# Aronszajn's intermediate Hamiltonians, which keep a few squares of a positive perturbation: two empty orbitals and two lone pairs of ZnOH⁻

ZnOH⁻. It lies in the xy plane. We keep 4 electrons in 4 localized RHF/def2-SVP orbitals, and freeze the other 36. Filled in the mean field: 1 = pz(O), 2 = s(Zn). Empty: 3 = p(Zn), 4 = pz(Zn). The exchange integrals (pq|pq) listed below are rounded up, to keep the repulsion positive.

H = Σ h_pq E_pq + ½ Σ (pq|rs) (E_pq E_rs − δ_qr E_ps), where E_pq = a†_p↑ a_q↑ + a†_p↓ a_q↓. It is defined by these rounded integrals, in units of 10 millihartree, with h_pq = h_qp and (pq|rs) = (qp|rs) = (rs|pq). Any others are zero.
h11 = −133, h22 = −72, h33 = −60, h44 = −60, h14 = 8
(11|11) = 72, (11|22) = 20, (11|33) = 26, (11|44) = 28, (22|22) = 28, (22|33) = 29, (22|44) = 29, (33|33) = 36, (33|44) = 31, (44|44) = 36
(12|12) = 1, (14|14) = 3, (23|23) = 6, (24|24) = 6, (34|34) = 3
(11|14) = −10, (22|14) = 1, (33|14) = 1, (44|14) = 1
(12|24) = 1

Proved bounds are rounded outwards, and the gaps between them come from the printed numbers. Means, estimates and other approximate numbers below are rounded one at a time, so a list of them can miss its exact total in the last digit, and one that shows as zero may just be small.

Let E be the lowest energy of 4 electrons in a singlet. The plan is to write H = B + V, where B's spectrum is known and V is positive, and then to keep just enough of V. We use the whole space to decide what to keep. But the proof needs V's action on only a few states, so it also works when there are infinitely many, provided that B has only finitely many levels, and no continuum, below E. Write n1 = E_11, T12 = E_12 + E_21 and so on.

## A trial state

H is small enough to diagonalize numerically, so we use the ground state and its energy to choose a short trial state, allowing up to nine configurations and 30 determinants in all. For an upper bound, mix these configurations, where |↑20↓⟩ means a†_1↑ a†_2↑ a†_2↓ a†_4↓ acting on the vacuum, and so on:
φ1 = |2200⟩
φ2 = |2020⟩
φ3 = |2002⟩
φ4 = |0202⟩
φ5 = |↑20↓⟩ − |↓20↑⟩
The determinant |2200⟩ has the energy −2·133 − 2·72 + 72 + 28 + 4·20 − 2·1 = −232. By the Slater–Condon rules, the lower triangle of ⟨φi|H + 232|φj⟩ is
φ1: 0
φ2: 6, 58
φ3: 6, 3, 60
φ4: 3, 0, 1, 136
φ5: −2, 0, −2, 20, 90
Take ψ = 100 φ1 − 10 φ2 − 9 φ3 − 2 φ4 + 2 φ5. Then ⟨ψ|H + 232|ψ⟩ = −12748 and ⟨ψ|ψ⟩ = 10193, so E ≤ −232 − 12748/10193 ≤ −233.25.

## Choosing the solvable part

Taking V to be the whole repulsion would leave a lowest energy of about −412, which is far too low. So put only the repulsion of the density's fluctuation into V. That is ½ Σ (pq|rs) δE_pq δE_rs, with each δE measured from its mean in φ1, and an exact Cholesky factorization shows that it is a sum of squares. What it leaves of H is
−280 + 13 n1 + 3.5 n2 + 27.5 n3 + 30 n4 − 6 T14
Squaring a_p ± a_q and its adjoint bounds each ±T_pq by n_p + n_q, by 4 − n_p − n_q, and so by 2. Use the first if φ1 has fewer than two electrons in p and q, the second if it has more, and otherwise 2. Putting those squares into V too leaves
B = −292 + 13 n1 + 3.5 n2 + 27.5 n3 + 30 n4

From here on, measure energies from −232, so that the upper bound from ψ is −1.25. With the occupations written in a row, the lowest of B's 20 singlet levels are
−27 for 2200, −12.5 for 1210, −10 for 1201, −3 for 2110, −0.5 for 2101, 2 for 0220, 4.5 for 0211
Each square that we keep will have rank one, so adding it to B can lift only one level past a given energy. So a tight bound needs a square for each level of B below E. If no level lies between E and the energy of ψ, that is four squares.

## Keeping one square

Since V = H − B is positive, the Cauchy–Schwarz inequality gives V ≥ V|ψ⟩⟨ψ|V/⟨ψ|V|ψ⟩. More generally, for several states u,
V ≥ Σ V|u_j⟩ (S⁻¹)_jk ⟨u_k|V, with S_jk = ⟨u_j|V|u_k⟩,
because the difference is (1 − R)† V (1 − R), for R = Σ |u_j⟩ (S⁻¹)_jk ⟨u_k|V. Call B plus the right-hand side H′. It acts on each u just as H does, so it is best to start with a good trial state.
For the normalized ψ, V has a mean of about 24.8, and Vψ has a length of about 25.7, with 98% of its weight on 2200, leaving out any smaller parts.

The lowest levels of H′ are now about −12.50, −10.00 and −3.00. In its lowest state, the part of V that has been left out has a mean of about 52.50.

## The second square

Let w be the lowest state of H′, normalized, and V′ the part of V that is left out. Adding a state χ to the u raises the energy of w by ⟨χ|V′|w⟩²/⟨χ|V′|χ⟩, but the lowest level can't rise past the present second one. For each new square, we evaluate that formula for every configuration of up to six determinants that the u don't already span. The leading candidates are those in the top three, either by that formula or by their weight in w. Here are the leading candidates out of 20 configurations, with computed values.

|2200⟩: weight 0.000 in w, raises its energy by 0.00, new lowest level −12.50
|2↑↓0⟩ − |2↓↑0⟩: weight 0.000 in w, raises its energy by 0.00, new lowest level −12.50
|↑2↓0⟩ − |↓2↑0⟩: weight 1.000 in w, raises its energy by 52.50, new lowest level −10.00
|↑0↓2⟩ − |↓0↑2⟩: weight 0.000 in w, raises its energy by 0.69, new lowest level −12.16
|02↑↓⟩ − |02↓↑⟩: weight 0.000 in w, raises its energy by 0.77, new lowest level −12.41

Take χ1 = |↑2↓0⟩ − |↓2↑0⟩. For the normalized χ1, V has a mean of about 52.5, and Vχ1 has a length of about 53.8, with 95% of its weight on 1210 and 3.5% on 0211, leaving out any smaller parts.

The lowest levels of H′ are now about −10.00, −3.00 and −1.29. In its lowest state, the part of V that has been left out has a mean of about 54.99.

## The third square

|2200⟩: weight 0.000 in w, raises its energy by 2.50, new lowest level −8.99
|2002⟩: weight 0.000 in w, raises its energy by 0.06, new lowest level −9.97
|↑20↓⟩ − |↓20↑⟩: weight 1.000 in w, raises its energy by 54.99, new lowest level −3.00
|0202⟩: weight 0.000 in w, raises its energy by 1.55, new lowest level −9.82

Take χ2 = |↑20↓⟩ − |↓20↑⟩. For the normalized χ2, V has a mean of about 55.0, and Vχ2 has a length of about 57.1, with 93% of its weight on 1201 and 6.1% on 0202, leaving out any smaller parts.

The lowest levels of H′ are now about −3.00, −1.32 and −0.50. In its lowest state, the part of V that has been left out has a mean of about 35.00.

## The fourth square

|2200⟩: weight 0.000 in w, raises its energy by 0.00, new lowest level −3.00
|2↑↓0⟩ − |2↓↑0⟩: weight 1.000 in w, raises its energy by 35.00, new lowest level −1.32
|2↑0↓⟩ − |2↓0↑⟩: weight 0.000 in w, raises its energy by 0.00, new lowest level −3.00
|↑↓↑↓⟩ − |↑↓↓↑⟩ − |↓↑↑↓⟩ + |↓↑↓↑⟩: weight 0.000 in w, raises its energy by 0.04, new lowest level −2.99
|0↑↓2⟩ − |0↓↑2⟩: weight 0.000 in w, raises its energy by 0.07, new lowest level −2.99

Take χ3 = |2↑↓0⟩ − |2↓↑0⟩. For the normalized χ3, V has a mean of about 35.0, and Vχ3 has a length of about 35.2, with 99% of its weight on 2110, leaving out any smaller parts.

The lowest levels of H′ are now about −1.32, −0.50 and 2.01. In its lowest state, the part of V that has been left out has a mean of about 1.14.
The lowest level is now within about 12% of the upper bound, which is our rule for stopping.

## Proving the bound

Completing squares in two different orders shows that the number of levels of H′ below L is the number of levels of B below L, less the number of negative eigenvalues of the Weinstein–Aronszajn matrix
W_jk = S_jk + ⟨u_j|V (B − L)⁻¹ V|u_k⟩.
Take L = −1.32, which has four levels of B below it. With the states as written, and not normalized, the lower triangle of W is about
ψ: −265.7
χ1: 0, −351.9
χ2: 371.6, 0, −537.1
χ3: 0, 0, 0, −1388
Gaussian elimination in exact arithmetic, on the unrounded matrix, gives pivots of about −266, −352, −18 and −1388, of which four are negative. So H′ has no level below L, and E ≥ −232 − 1.32 = −233.32.

## Result

So −233.32 ≤ E ≤ −233.25 is proved for this Hamiltonian. The window is 0.07 wide (about 0.70 millihartree), against the 1.25 by which the upper bound lies below the mean-field determinant. Diagonalizing in floating point gives E ≈ −233.26, which isn't part of the proof.

# The same method for 6 electrons in 5 orbitals of [Cl···H···SH]⁻ with H1 1.28 Å from Cl and 2.62 Å from S

The reacting complex [Cl···H···SH]⁻, with H1 1.28 Å from Cl and 2.62 Å from S, in a straight line. It lies in the xy plane. Bond lengths in Å: S–H4 1.33. We keep 6 electrons in 5 localized RHF/def2-SVP orbitals, and freeze the other 30. Filled in the mean field: 1 = σ(S–H4), 2 = p(S), 3 = pz(S). Empty: 4 = σ*(S–H4), 5 = σ*(H1–Cl). The exchange integrals (pq|pq) listed below are rounded up, to keep the repulsion positive.

H = Σ h_pq E_pq + ½ Σ (pq|rs) (E_pq E_rs − δ_qr E_ps), where E_pq = a†_p↑ a_q↑ + a†_p↓ a_q↓. It is defined by these rounded integrals, in millihartree, with h_pq = h_qp and (pq|rs) = (qp|rs) = (rs|pq). Any others are zero.
h11 = −2511, h22 = −2014, h33 = −2050, h44 = −1764, h55 = −601, h12 = −1, h14 = −171, h15 = 10, h24 = −1, h25 = −199, h45 = 7
(11|11) = 623, (11|22) = 373, (11|33) = 383, (11|44) = 539, (11|55) = 180, (22|22) = 436, (22|33) = 396, (22|44) = 374, (22|55) = 221, (33|33) = 458, (33|44) = 385, (33|55) = 188, (44|44) = 519, (44|55) = 180, (55|55) = 557
(12|12) = 24, (13|13) = 26, (14|14) = 128, (15|15) = 2, (23|23) = 25, (24|24) = 20, (25|25) = 20, (34|34) = 22, (35|35) = 2, (45|45) = 2
(11|12) = 1, (11|14) = −51, (11|15) = −3, (11|24) = 1, (11|25) = 40, (11|45) = −3, (22|12) = −1, (22|14) = 63, (22|15) = −1, (22|24) = −1, (22|25) = 43, (33|14) = 66, (33|15) = −1, (33|25) = 43, (44|12) = 1, (44|14) = −42, (44|15) = −2, (44|24) = 1, (44|25) = 40, (44|45) = −1, (55|12) = −10, (55|14) = 13, (55|15) = −4, (55|24) = −5, (55|25) = −54
(12|15) = 5, (12|24) = 18, (12|25) = 3, (12|45) = 4, (13|23) = 1, (13|34) = 19, (13|35) = −1, (14|15) = −1, (14|25) = 12, (15|24) = 4, (15|45) = 1, (23|35) = 5, (24|25) = 1, (24|45) = 5, (34|35) = −1

Let E be the lowest energy of 6 electrons in a singlet.

## A trial state

H is small enough to diagonalize numerically, so we use the ground state and its energy to choose a short trial state, allowing up to nine configurations and 30 determinants in all. For an upper bound, mix these configurations, where |↑↓2↑↓⟩ means a†_1↑ a†_2↓ a†_3↑ a†_3↓ a†_4↑ a†_5↓ acting on the vacuum, and so on:
φ1 = |22200⟩
φ2 = |02220⟩
φ3 = |22020⟩
φ4 = |↑↑2↓↓⟩ + |↑↓2↑↓⟩ − 2|↑↓2↓↑⟩ − 2|↓↑2↑↓⟩ + |↓↑2↓↑⟩ + |↓↓2↑↑⟩
φ5 = |20220⟩
φ6 = |20202⟩
The determinant |22200⟩ has the energy −2·2511 − 2·2014 − 2·2050 + 623 + 436 + 458 + 4·373 + 4·383 + 4·396 − 2·24 − 2·26 − 2·25 = −7175. By the Slater–Condon rules, the lower triangle of ⟨φi|H + 7175|φj⟩ is
φ1: 0
φ2: 128, 1418
φ3: 22, 26, 975
φ4: −72, −48, 0, 14448
φ5: 20, 24, 25, 24, 1001
φ6: 20, 0, 0, −48, 2, 1433
Take ψ = 200 φ1 − 18 φ2 − 4 φ3 + φ4 − 3 φ5 − 3 φ6. Then ⟨ψ|H + 7175|ψ⟩ = −513370 and ⟨ψ|ψ⟩ = 40370, so E ≤ −7175 − 513370/40370 ≤ −7187.7.

## Choosing the solvable part

Taking V to be the whole repulsion would leave a lowest energy of about −13280, which is far too low. So put only the repulsion of the density's fluctuation into V. That is ½ Σ (pq|rs) δE_pq δE_rs, with each δE measured from its mean in φ1, and an exact Cholesky factorization shows that it is a sum of squares. What it leaves of H is
−7642 − 154.5 n1 + 133.5 n2 + 157.5 n3 + 486.5 n4 + 285.5 n5 − 1.5 T12 + 12.5 T14 + 2.5 T15 − T24 + 51 T25 + 2 T45
Squaring a_p ± a_q and its adjoint bounds each ±T_pq by n_p + n_q, by 4 − n_p − n_q, and so by 2. Use the first if φ1 has fewer than two electrons in p and q, the second if it has more, and otherwise 2. Putting those squares into V too leaves
B = −7782 − 153 n1 + 135 n2 + 157.5 n3 + 484.5 n4 + 283.5 n5

From here on, measure energies from −7175, so that the upper bound from ψ is −12.7. With the occupations written in a row, the lowest of B's 50 singlet levels are
−328 for 22200, −202 for 22101, −179.5 for 21201, −76 for 22002, −53.5 for 21102, −31 for 20202, −1 for 22110, 21.5 for 21210, 108.5 for 12201
Each square that we keep will have rank one, so adding it to B can lift only one level past a given energy. So a tight bound needs a square for each level of B below E. If no level lies between E and the energy of ψ, that is six squares.

## Keeping one square

For the normalized ψ, V has a mean of about 304, and Vψ has a length of about 325, with 93% of its weight on 22200 and 6.7% on 02220, leaving out any smaller parts.

The lowest levels of H′ are now about −202.0, −179.5 and −76.0. In its lowest state, the part of V that has been left out has a mean of about 656.0.

## The second square

Here are the leading candidates out of 50 configurations, with computed values.

|22200⟩: weight 0.000 in w, raises its energy by 0.0, new lowest level −202.0
|22↑↓0⟩ − |22↓↑0⟩: weight 0.000 in w, raises its energy by 0.0, new lowest level −202.0
|22↑0↓⟩ − |22↓0↑⟩: weight 1.000 in w, raises its energy by 656.0, new lowest level −179.5
|2↑↓02⟩ − |2↓↑02⟩: weight 0.000 in w, raises its energy by 6.9, new lowest level −201.4
|02↑2↓⟩ − |02↓2↑⟩: weight 0.000 in w, raises its energy by 20.7, new lowest level −189.4

Take χ1 = |22↑0↓⟩ − |22↓0↑⟩. For the normalized χ1, V has a mean of about 656, and Vχ1 has a length of about 680, with 93% of its weight on 22101, 3.5% on 02121 and 2.3% on 21102, leaving out any smaller parts.

The lowest levels of H′ are now about −179.5, −76.0 and −58.0. In its lowest state, the part of V that has been left out has a mean of about 640.4.

## The third square

|22200⟩: weight 0.000 in w, raises its energy by 2.1, new lowest level −178.6
|2↑20↓⟩ − |2↓20↑⟩: weight 1.000 in w, raises its energy by 640.4, new lowest level −76.0
|20202⟩: weight 0.000 in w, raises its energy by 13.0, new lowest level −178.3
|02220⟩: weight 0.000 in w, raises its energy by 0.0, new lowest level −179.5
|0↑22↓⟩ − |0↓22↑⟩: weight 0.000 in w, raises its energy by 21.1, new lowest level −166.7

Take χ2 = |2↑20↓⟩ − |2↓20↑⟩. For the normalized χ2, V has a mean of about 641, and Vχ2 has a length of about 672, with 91% of its weight on 21201, 4.2% on 20202 and 3.6% on 01221, leaving out any smaller parts.

The lowest levels of H′ are now about −76.0, −58.0 and −39.4. In its lowest state, the part of V that has been left out has a mean of about 1617.8.

## The fourth square

|22200⟩: weight 0.001 in w, raises its energy by 0.0, new lowest level −76.0
|22002⟩: weight 0.999 in w, raises its energy by 1617.7, new lowest level −58.0
|20202⟩: weight 0.000 in w, raises its energy by 0.7, new lowest level −76.0
|↑20↓2⟩ − |↓20↑2⟩: weight 0.000 in w, raises its energy by 8.9, new lowest level −73.7
|02022⟩: weight 0.000 in w, raises its energy by 9.4, new lowest level −72.1

Take χ3 = |22002⟩. For the normalized χ3, V has a mean of about 1619, and Vχ3 has a length of about 1630, with 99% of its weight on 22002, leaving out any smaller parts.

The lowest levels of H′ are now about −58.0, −39.4 and −12.8. In its lowest state, the part of V that has been left out has a mean of about 1441.2.

## The fifth square

|2↑↓02⟩ − |2↓↑02⟩: weight 0.961 in w, raises its energy by 1441.1, new lowest level −39.4
|↑2↓↑↓⟩ − |↑2↓↓↑⟩ − |↓2↑↑↓⟩ + |↓2↑↓↑⟩: weight 0.000 in w, raises its energy by 0.0, new lowest level −58.0
2|↑↑↓↓2⟩ − |↑↓↑↓2⟩ − |↑↓↓↑2⟩ − |↓↑↑↓2⟩ − |↓↑↓↑2⟩ + 2|↓↓↑↑2⟩: weight 0.000 in w, raises its energy by 6.8, new lowest level −56.1
|02↑2↓⟩ − |02↓2↑⟩: weight 0.000 in w, raises its energy by 0.3, new lowest level −57.8
|0↑↓22⟩ − |0↓↑22⟩: weight 0.000 in w, raises its energy by 9.7, new lowest level −53.8

Take χ4 = |2↑↓02⟩ − |2↓↑02⟩. For the normalized χ4, V has a mean of about 1516, and Vχ4 has a length of about 1530, with 98% of its weight on 21102, leaving out any smaller parts.

The lowest levels of H′ are now about −39.4, −12.8 and −1.0. In its lowest state, the part of V that has been left out has a mean of about 1330.0.

## The sixth square

|22200⟩: weight 0.003 in w, raises its energy by 92.0, new lowest level −12.9
|20202⟩: weight 0.925 in w, raises its energy by 1329.8, new lowest level −12.9
|0↑22↓⟩ − |0↓22↑⟩: weight 0.000 in w, raises its energy by 0.6, new lowest level −39.1
|00222⟩: weight 0.000 in w, raises its energy by 9.8, new lowest level −35.1

Take χ5 = |20202⟩. For the normalized χ5, V has a mean of about 1464, and Vχ5 has a length of about 1482, with 98% of its weight on 20202, leaving out any smaller parts.

The lowest levels of H′ are now about −12.9, −1.0 and 21.5. In its lowest state, the part of V that has been left out has a mean of about 0.4.
The lowest level is now within about 12% of the upper bound, which is our rule for stopping.

## Proving the bound

Take L = −12.9, which has six levels of B below it. With the states as written, and not normalized, the lower triangle of W is about
ψ: −14760
χ1: 0, −3698
χ2: −7317, 0, −5668
χ3: −7569, 0, 552, −39912
χ4: 0, −8109, 0, 0, −110136
χ5: 31812, 0, 16237, −2643, 0, −117032
Gaussian elimination in exact arithmetic, on the unrounded matrix, gives pivots of about −14760, −3698, −2041, −26955, −92356 and −36380, of which six are negative. So H′ has no level below L, and E ≥ −7175 − 12.9 = −7187.9.

## Result

So −7187.9 ≤ E ≤ −7187.7 is proved for this Hamiltonian. The window is 0.2 millihartree wide, against the 12.7 by which the upper bound lies below the mean-field determinant. Diagonalizing in floating point gives E ≈ −7187.8, which isn't part of the proof.

# The same method for two S–H σ bonds and one lone pair of [Cl···H···SH]⁻ with H1 1.98 Å from Cl and 1.37 Å from S

The reacting complex [Cl···H···SH]⁻, with H1 1.98 Å from Cl and 1.37 Å from S, in a straight line. Bond lengths in Å: S–H4 1.33. We keep 6 electrons in 5 localized RHF/def2-SVP orbitals, and freeze the other 30. Filled in the mean field: 1 = σ(S–H4), 2 = σ(H1–S), 3 = p(S). Empty: 4 = σ*(S–H4), 5 = σ*(H1–S). The exchange integrals (pq|pq) listed below are rounded up, to keep the repulsion positive.

H = Σ h_pq E_pq + ½ Σ (pq|rs) (E_pq E_rs − δ_qr E_ps), where E_pq = a†_p↑ a_q↑ + a†_p↓ a_q↓. It is defined by these rounded integrals, in units of 5 millihartree, with h_pq = h_qp and (pq|rs) = (qp|rs) = (rs|pq). Any others are zero.
h11 = −524, h22 = −525, h33 = −440, h44 = −371, h55 = −334, h12 = −35, h14 = −35, h15 = 14, h24 = −18, h25 = 36, h45 = 1
(11|11) = 126, (11|22) = 73, (11|33) = 78, (11|44) = 108, (11|55) = 65, (22|22) = 126, (22|33) = 81, (22|44) = 73, (22|55) = 108, (33|33) = 93, (33|44) = 77, (33|55) = 71, (44|44) = 104, (44|55) = 65, (55|55) = 108
(12|12) = 4, (13|13) = 6, (14|14) = 26, (15|15) = 3, (23|23) = 7, (24|24) = 4, (25|25) = 25, (34|34) = 5, (35|35) = 4, (45|45) = 3
(11|12) = 6, (11|14) = −10, (11|15) = −3, (11|24) = 6, (11|25) = −11, (11|45) = −3, (22|12) = 3, (22|14) = 13, (22|15) = −5, (22|24) = 4, (22|25) = 6, (22|45) = −2, (33|12) = 2, (33|14) = 13, (33|15) = −1, (33|24) = 2, (33|25) = −13, (44|12) = 3, (44|14) = −10, (44|15) = −1, (44|24) = 3, (44|25) = −11, (44|45) = −1, (55|12) = 1, (55|14) = 10, (55|15) = −4, (55|24) = 2, (55|25) = 16, (55|45) = −1
(12|15) = −2, (12|24) = 3, (12|25) = −1, (12|45) = −2, (13|23) = 2, (13|34) = 4, (13|35) = −1, (14|15) = −1, (14|25) = −4, (14|45) = 1, (15|24) = −2, (15|25) = −1, (15|45) = 2, (23|34) = 2, (23|35) = −4, (24|45) = −3, (34|35) = −1

Let E be the lowest energy of 6 electrons in a singlet.

## A trial state

H is small enough to diagonalize numerically, so we use the ground state and its energy to choose a short trial state, allowing up to nine configurations and 30 determinants in all. For an upper bound, mix these configurations, where |↑↓202⟩ means a†_1↑ a†_2↓ a†_3↑ a†_3↓ a†_5↑ a†_5↓ acting on the vacuum, and so on:
φ1 = |22200⟩
φ2 = |02220⟩
φ3 = |20202⟩
φ4 = |↑↓2↑↓⟩ − |↑↓2↓↑⟩ − |↓↑2↑↓⟩ + |↓↑2↓↑⟩
φ5 = |22020⟩
φ6 = |↑↓202⟩ − |↓↑202⟩
φ7 = |22002⟩
φ8 = |↑↓220⟩ − |↓↑220⟩
φ9 = |00222⟩
The determinant |22200⟩ has the energy −2·524 − 2·525 − 2·440 + 126 + 126 + 93 + 4·73 + 4·78 + 4·81 − 2·4 − 2·6 − 2·7 = −1739. By the Slater–Condon rules, the lower triangle of ⟨φi|H + 1739|φj⟩ is
φ1: 0
φ2: 26, 282
φ3: 25, 0, 300
φ4: 12, 0, 0, 1040
φ5: 5, 6, 0, 0, 203
φ6: 2, 0, −48, −14, 0, 638
φ7: 4, 0, 7, 0, 3, −4, 253
φ8: 0, −48, 0, −14, −4, 6, 0, 554
φ9: 0, 25, 26, 12, 0, 0, 0, −2, 582
Take ψ = 200 φ1 − 18 φ2 − 17 φ3 − 2 φ4 − 4 φ5 − 2 φ6 − 3 φ7 − 2 φ8 + 2 φ9. Then ⟨ψ|H + 1739|ψ⟩ = −195357 and ⟨ψ|ψ⟩ = 40674, so E ≤ −1739 − 195357/40674 ≤ −1743.80.

## Choosing the solvable part

Taking V to be the whole repulsion would leave a lowest energy of about −3008, which is far too low. So put only the repulsion of the density's fluctuation into V. That is ½ Σ (pq|rs) δE_pq δE_rs, with each δE measured from its mean in φ1, and an exact Cholesky factorization shows that it is a sum of squares. What it leaves of H is
−1618 − 52.5 n1 − 48 n2 + 6.5 n3 + 74 n4 + 82.5 n5 − 18 T12 + 2.5 T14 + 1.5 T24 − 6.5 T25 − 7 T45
Squaring a_p ± a_q and its adjoint bounds each ±T_pq by n_p + n_q, by 4 − n_p − n_q, and so by 2. Use the first if φ1 has fewer than two electrons in p and q, the second if it has more, and otherwise 2. Putting those squares into V too leaves
B = −1711 − 34.5 n1 − 30 n2 + 6.5 n3 + 67 n4 + 75.5 n5

From here on, measure energies from −1739, so that the upper bound from ψ is −4.80. With the occupations written in a row, the lowest of B's 50 singlet levels are
−88 for 22200, −27.5 for 22110, −19 for 22101, 9 for 21210, 13.5 for 12210, 17.5 for 21201
Each square that we keep will have rank one, so adding it to B can lift only one level past a given energy. So a tight bound needs a square for each level of B below E. If no level lies between E and the energy of ψ, that is three squares.

## Keeping one square

For the normalized ψ, V has a mean of about 79.8, and Vψ has a length of about 84.3, with 96% of its weight on 22200, 1.9% on 02220 and 1.6% on 20202, leaving out any smaller parts.

The lowest levels of H′ are now about −27.50, −19.00 and −5.22. In its lowest state, the part of V that has been left out has a mean of about 112.50.

## The second square

Here are the leading candidates out of 50 configurations, with computed values.

|22200⟩: weight 0.000 in w, raises its energy by 0.00, new lowest level −27.50
|22↑↓0⟩ − |22↓↑0⟩: weight 1.000 in w, raises its energy by 112.50, new lowest level −19.06
|22↑0↓⟩ − |22↓0↑⟩: weight 0.000 in w, raises its energy by 0.67, new lowest level −27.46
|20↑↓2⟩ − |20↓↑2⟩: weight 0.000 in w, raises its energy by 3.07, new lowest level −25.98
|↑2↓20⟩ − |↓2↑20⟩: weight 0.000 in w, raises its energy by 5.10, new lowest level −25.46

Take χ1 = |22↑↓0⟩ − |22↓↑0⟩. For the normalized χ1, V has a mean of about 112.5, and Vχ1 has a length of about 118.9, with 89% of its weight on 22110, 5.2% on 12120 and 4.4% on 20112, leaving out any smaller parts.

The lowest levels of H′ are now about −19.06, −5.22 and 9.00. In its lowest state, the part of V that has been left out has a mean of about 118.37.

## The third square

|22↑0↓⟩ − |22↓0↑⟩: weight 0.992 in w, raises its energy by 118.37, new lowest level −5.22
|2↑↓02⟩ − |2↓↑02⟩: weight 0.000 in w, raises its energy by 6.41, new lowest level −16.67
|20↑↓2⟩ − |20↓↑2⟩: weight 0.000 in w, raises its energy by 0.02, new lowest level −19.05
|↑2↓20⟩ − |↓2↑20⟩: weight 0.000 in w, raises its energy by 0.01, new lowest level −19.06
|02↑2↓⟩ − |02↓2↑⟩: weight 0.000 in w, raises its energy by 3.37, new lowest level −17.41

Take χ2 = |22↑0↓⟩ − |22↓0↑⟩. For the normalized χ2, V has a mean of about 120.0, and Vχ2 has a length of about 127.7, with 88% of its weight on 22101, 6.7% on 21102 and 4.1% on 02121, leaving out any smaller parts.

The lowest levels of H′ are now about −5.22, 9.00 and 13.50. In its lowest state, the part of V that has been left out has a mean of about 1.38.
The lowest level is now within about 12% of the upper bound, which is our rule for stopping.

## Proving the bound

Take L = −5.23, which has three levels of B below it. With the states as written, and not normalized, the lower triangle of W is about
ψ: −260
χ1: 0, −898
χ2: 0, 229, −1827
Gaussian elimination in exact arithmetic, on the unrounded matrix, gives pivots of about −260, −898 and −1768, of which three are negative. So H′ has no level below L, and E ≥ −1739 − 5.23 = −1744.23.

## Result

So −1744.23 ≤ E ≤ −1743.80 is proved for this Hamiltonian. The window is 0.43 wide (about 2.1 millihartree), against the 4.8 by which the upper bound lies below the mean-field determinant. Diagonalizing in floating point gives E ≈ −1743.92, which isn't part of the proof.